Rabi-coupled bosons on the chain at filling 1/2

Each site of the infinite chain holds any number of bosons a and b, with n = n_a + n_b. A site has 2 neighbours.
H = −Σ_⟨ij⟩ K_ij + Σ u_i, with K_ij = a_i†a_j + b_i†b_j + h.c. and u = ¾n_a(n_a − 1) + ¾n_b(n_b − 1) + ¾n_a n_b − (1/3)(a†b + b†a).
Bound e, the lowest energy per site at mean density ⟨n⟩ = 1/2.

Bounds and percentage ranges are rounded outwards (lower ends down, upper ends up), and the tail's coefficients down. Gaps and other percentages come from the printed numbers.

Anderson's bound writes H as a sum of overlapping cluster Hamiltonians h, each at least its lowest level. A chemical potential handles the density: replacing u by v = u + 2n shifts e by 1. Each h conserves N = Σ n, so small N can be diagonalized (levels at or near the minimum are rounded down, to certified floors). For the tail of large N, h is bounded by a sum of one-site floors, since ±K_ij ≤ n_i + n_j, and minimizing over the composition, with a†b + b†a ≤ n, gives u ≥ (9/16)n² − (13/12)n.
A bond has h = −K₁₂ + ½(v₁ + v₂). On |b, b⟩, |a, b⟩, |a, a⟩, |b², 0⟩, |ab, 0⟩, |a², 0⟩ (symmetrized) it is [2, −(1/6)√2, 0, −2, 0, 0; −(1/6)√2, 2, −(1/6)√2, 0, −2, 0; 0, −(1/6)√2, 2, 0, 0, −2; −2, 0, 0, 11/4, −(1/6)√2, 0; 0, −2, 0, −(1/6)√2, 19/8, −(1/6)√2; 0, 0, −2, 0, −(1/6)√2, 11/4]. For N = 0…3 the lowest levels are 0, −0.1667, −0.083, 0.262. For whole n the floor is 0.28125n² − (13/24)n ≥ 0.6n − 139/120 on each end, so h ≥ 0.6N − 139/60, which is at least 0.0833 from N = 4 on. So e ≥ −1 − 0.1667 ≥ −1.167.

For the star of bonds around a site, let h be 0.54u + 1.02n at the centre, plus the mean of 0.46u + 0.99n − K over its 2 neighbours. For N = 0…5 the lowest levels are 0, −0.1088, −0.1095, −0.006, 0.201, 0.512. For whole n the floor is 0.30375n² − 0.565n ≥ 0.3n − 0.56125 on the centre and 0.12937n² − (61/240)n ≥ 0.3n − 0.59086 on each of 2 tips, so h ≥ 0.3N − 1.74297, which is at least 0.057 from N = 6 on. The stars add up to H with u replaced by u + 2.01n, so e ≥ −1.005 − 0.1095 ≥ −1.115.

Trial states bound e from above. The best Gutzwiller product of one-site states that was found has probabilities P(0), P(1), … ≈ 0.577, 0.352, 0.066, 0.005, <0.001, … with |⟨a⟩| = 0.49 and |⟨b⟩| = 0.49. From its unrounded amplitudes, on-site energy −0.0766 and hopping −0.9789 give e ≤ −1.055. Products of clusters of 2 sites, holding 1/2 of the bonds, give −1.060. Matrix-product states of bond dimension 2, 4 and 8 give −1.077, −1.079 and −1.080.

In the table, a cluster's bonds first have equal weights within a class, each with its share of its ends. Then each u, n and bond gets its own weight. The chemical potential is optimized for every entry. Sectors up to the listed N are certified one by one, on symmetric states, which hold the lowest level by Perron–Frobenius. Gaps from the reweighted bounds to −1.080 are relative to T = 0.978, the size of the hopping energy in the matrix-product state.
clusters | sites | N ≤ | states in the largest sector | e ≥ (equal) | e ≥ (reweighted) | gap | seconds
bonds | 2 | 18 | 670 | −1.167 | −1.167 | 8.9% | 0.3
stars | 3 | 7 | 416 | −1.115 | −1.115 | 3.6% | 0.2
4 consecutive sites | 4 | 8 | 3235 | −1.111 | −1.110 | 3.1% | 0.5
5 consecutive sites | 5 | 10 | 46378 | −1.098 | −1.096 | 1.6% | 6

Once averaged over the lattice's symmetries, a state has the same ⟨n⟩, ⟨u⟩ and ⟨K⟩ throughout each class, and reweighting exploits that. The optimum of the equally weighted 5 consecutive sites has these uncertified averages:
part | averages | its best share of the class's u or K
α: 2 sites of degree 1 | ⟨n⟩ = 0.50, ⟨u⟩ = −0.119 | 0.12
β: 2 sites of degree 2 | ⟨n⟩ = 0.50, ⟨u⟩ = −0.112 | 0.52
γ: 1 site of degree 2 | ⟨n⟩ = 0.49, ⟨u⟩ = −0.106 | 0.36
2 bonds α–β | ⟨K⟩ = 0.99 | 0.33
2 bonds β–γ | ⟨K⟩ = 0.98 | 0.67
After reweighting, ⟨u⟩ = −0.110 on sites and ⟨K⟩ = 0.99 on bonds. Leaving the weights of n, of u or of the bonds unoptimized gives −1.098, −1.098 or −1.098. With all weights free, also making equivalent sites agree on every P(n) up to n = 4 adds nothing visible. At the reweighted optimum (−1.096) the 5-site cluster has N = 2 and 3 with weights 0.50 and 0.50, and P(n) ≈ 0.552, 0.397, 0.050, 0.001, <0.001, … on a site of degree 2, against 0.558, 0.386, 0.054, 0.002, <0.001, … in the matrix-product state. Thus −1.096 ≤ e ≤ −1.080, and the Gutzwiller bound is too high by 2.5% to 4.2% of T.

With the hopping scaled by s, using reweighted 4 consecutive sites:
s | e ≥ | Gutzwiller e ≤
1/4 | −0.379 | −0.345
1/2 | −0.618 | −0.572
3/4 | −0.863 | −0.811
5/4 | −1.358 | −1.300
3/2 | −1.606 | −1.547
2 | −2.104 | −2.043
As e is concave in s, the true hopping energy at s = 1 is at least (−2.104 + 1.08)/1 = −1.024 and at most (−1.08 + 0.379)/0.75 < −0.934.